Ground-state phase diagram of the Ising model on the sodalite net

The infinite sodalite net has sites (2,1,0), (1,2,0), (2,0,1), (0,2,1), (1,0,2), (0,1,2), repeated with periods (2,2,2), (2,−2,2) and (−2,2,2), with metric R² = x² + y² + z². Each site has a spin σ = ±1, and H = Σ J σᵢσⱼ + Σ Y σᵢσⱼσₖσₗ, counting each pair once, with couplings labelled by symmetry class. Y acts on every image of the tetrahedron (2,0,−1), (2,1,0), (1,2,0), (2,0,1) (4 per site).

class | R² | example | pairs per site
1 | 2 | (2,1,0) to (1,2,0) | 2
2 | 4 | (2,−1,0) to (2,1,0) | 1

Bound the ground-state energy per site, E₀, for all real J₁, J₂ and Y.

With spatial averages C = ⟨σᵢσⱼ⟩ and U = ⟨σᵢσⱼσₖσₗ⟩, the energy per site is E = 2J₁C₁ + J₂C₂ + 4YU. An inequality that holds in every state of a small cluster can be averaged over all the cluster's symmetry images. That makes it a linear constraint on these moments in any configuration, periodic or not. Below, a, b, c, … are the values on a cluster's sites, in order, and brackets give the classes of their pairs.

On the right triangle a (2,−1,0), b (2,1,0), c (2,0,1) [ac, bc in class 1; ab in 2], ⟨(a+b−c)²⟩ = 3 − 4C₁ + 2C₂ ≥ 1, as the sum is odd, so L₁ = 1 − 2C₁ + C₂ ≥ 0.
On the sites of L₁, (a+b+c)² ≥ 1 gives L₂ = 1 + 2C₁ + C₂ ≥ 0.
On the tetrahedron a (2,0,−1), b (2,1,0), c (1,2,0), d (2,0,1), add these lines, whose means follow the arrows:
  −bc → −C₁
  −ad → −C₂
  abcd → U
Over 2⁴ states the least sum is −1, so L₃ = 1 − C₁ − C₂ + U ≥ 0.
On the sites of L₃, add:
  bc → C₁
  −ad → −C₂
  −abcd → −U
Over 2⁴ states the least sum is −1, so L₄ = 1 + C₁ − C₂ − U ≥ 0.
On a (2,0,−1), b (2,1,0), c (1,2,0), d (3,2,0), e (2,0,1), add:
  ae + cd → 2C₂
  −(abcd + abce + abde + bcde) → −4U
Over 2⁵ states the least sum is −2, so L₅ = 1 + C₂ − 2U ≥ 0.
On the sites of L₅, add:
  ae + cd → 2C₂
  abcd + abce + abde + bcde → 4U
Over 2⁵ states the least sum is −2, so L₆ = 1 + C₂ + 2U ≥ 0.

These enclose a polytope with 5 vertices. As E is linear, its least value at a vertex bounds E₀ from below.

vertex | k with Lₖ = 0 | C₁ | C₂ | U | E
I | 1, 3, 4, 5 | 1 | 1 | 1 | 2J₁ + J₂ + 4Y
II | 1, 2, 5, 6 | 0 | −1 | 0 | −J₂
III | 2, 3, 4, 6 | −1 | 1 | −1 | J₂ − 2J₁ − 4Y
IV | 1, 3, 6 | 1/2 | 0 | −1/2 | J₁ − 2Y
V | 2, 4, 5 | −1/2 | 0 | 1/2 | 2Y − J₁

Periodic structures realize these:
I: σ = +1 everywhere.
II: σ = −1 only at (2,1,0), (1,2,0), (0,2,1), with periods (2,2,2), (2,−2,2), (−2,2,2) (6-site cell).
III: σ = −1 only at (1,2,0), (3,2,0), (2,0,1), (0,1,2), (0,3,2), (2,0,3), with periods (4,0,0), (0,4,0), (0,0,4) (12-site cell).
IV: σ = −1 only where x − y − z ≡ 1, 3 mod 8 (24-site cell).
V: σ = −1 only at (1,0,−2), (0,2,−1), (1,−2,0), (2,−1,0), (2,1,0), (3,2,0), (−2,0,1), (0,2,1), (0,−1,2), (3,0,2), (0,1,2), (2,0,3), with periods (4,4,0), (4,0,4), (0,4,4) (24-site cell).

As all 5 are realized, the bound is always exact. A realized vertex is a ground state wherever no adjacent vertex (in brackets) is lower:
I: J₁ + J₂ + 2Y ≤ 0 (II), J₁ + 2Y ≤ 0 (III), J₁ + J₂ + 6Y ≤ 0 (IV), 3J₁ + J₂ + 2Y ≤ 0 (V).
II: J₁ + J₂ + 2Y ≥ 0 (I), J₂ ≥ J₁ + 2Y (III), J₁ + J₂ ≥ 2Y (IV), J₂ + 2Y ≥ J₁ (V).
III: J₁ + 2Y ≥ 0 (I), J₁ + 2Y ≥ J₂ (II), 3J₁ + 2Y ≥ J₂ (IV), J₁ + 6Y ≥ J₂ (V).
IV: J₁ + J₂ + 6Y ≥ 0 (I), 2Y ≥ J₁ + J₂ (II), J₂ ≥ 3J₁ + 2Y (III).
V: 3J₁ + J₂ + 2Y ≥ 0 (I), J₁ ≥ J₂ + 2Y (II), J₂ ≥ J₁ + 6Y (III).

The last table starts from the box in which each moment has its own range, and admits the Lₖ by cluster size. It counts the region's vertices and those that a structure realizes. The searches whose results were kept took 0.5 s.

inequalities | vertices | realized | relative volume
none | 8 | 2 | 6.00
up to 3 sites | 6 | 2 | 3.00
up to 4 sites | 6 | 2 | 1.67
up to 5 sites | 5 | 5 | 1.00